A renormalized lower bound for the spin-½ XX chain with a field along x

Each site n ∈ ℤ has a spin Sₙ of length ½ (ħ = 1), and

H = Σₙ [−(SˣₙSˣₙ₊₁ + SʸₙSʸₙ₊₁) − 0.5 Sˣₙ].

Bound the ground-state energy per site, e, by consistent marginals that a matrix-product tensor compresses.

Bounds are rounded outwards (lower ones down, upper ones up). Gaps come from the printed numbers.

Take the matrix-product state with A(↑) = [[6, −2], [2, 1]] and A(↓) = [[6, 2], [−2, 1]]. On the entries 11, 12, 22 of a symmetric M, its transfer map M → ΣAMAᵀ is [[72, 0, 8], [0, 4, 0], [8, 0, 2]], with leading eigenvalue 37 + √1289 ≈ 72.90. Contracting with the fixed point [[0.899, 0], [0, 0.101]] (shown rounded) on both sides gives ⟨SˣₙSˣₙ₊₁ + SʸₙSʸₙ₊₁⟩ = 0.29313 and ⟨Sˣₙ⟩ = 0.47555, so e ≤ −0.5309. Bond dimension χ = 16 gives e ≤ −0.531422. The best product state found has −0.500000, which puts the correlation energy at about 0.031422. Gaps to −0.531422, in brackets below, are fractions of that.

Minimizing the energy over density matrices of a window whose left and right marginals agree gives e ≥ −0.604 on 2 sites (231%), −0.5387 on 3 (23%), −0.5337 on 4 (7.2%), −0.53201 on 5 (1.9%), −0.53162 on 6 (0.63%) and −0.531484 on 7 (0.20%), the last in 2 s.

Beyond six sites, keep only ω = (1⊗W⊗1)ρ(1⊗W⊗1)ᵀ, of side 4χ², where W sends the inner spins to the product of their matrices: ↑↑ → [[32, −14], [14, −3]], ↑↓ → [[40, 10], [10, 5]], ↓↑ → [[40, −10], [−10, 5]], ↓↓ → [[32, 14], [−14, −3]], and so on. If R and L multiply in one more spin's matrix on the right and on the left, the next length's ω′ ⪰ 0 has tr_right ω′ = (1⊗R)ω(1⊗R)ᵀ and tr_left ω′ = (L⊗1)ω(L⊗1)ᵀ. The state is also averaged over the rotation by π about x, which the six-site ρ must respect. The true state meets all these conditions whatever the tensor, so each entry below is a lower bound on e. A column ends when it stalls, closes the gap or grows costly.

sites | side of ρ | the tensor above | a χ = 3 tensor with energy −0.531412 | a χ = 4 tensor with energy −0.531422
8 | 256 | −0.531444 (0.070%), 0.2 s | −0.531444 (0.070%), 0.4 s | −0.531444 (0.070%), 2 s
12 | 4096 | −0.531426 (0.013%), 0.3 s | −0.531425 (0.0095%), 1 s | −0.531423 (0.0032%), 10 s
16 | 65536 | −0.531426 (0.013%), 0.4 s | −0.531425 (0.0095%), 2 s | not run
24 | 2²⁴ | −0.531426 (0.013%), 0.6 s | −0.531425 (0.0095%), 4 s | not run

Compression leaves a gap of 0.000001 at best in this table, 62 times smaller than the 0.000062 of seven full sites. A random χ = 2 tensor gives −0.531491 (0.22%) on 12 sites. Altogether −0.531423 ≤ e ≤ −0.531422. The lower bound comes from the table's entry for 12 sites and χ = 4, and the upper from the state with χ = 16, by separate certificates that are not printed.

uncertified mean | optimum on 12 sites, χ = 4 | a trial state of large χ
SˣₙSˣₙ₊₁ + SʸₙSʸₙ₊₁ | 0.2973 | 0.2973
Sˣₙ | 0.4682 | 0.4682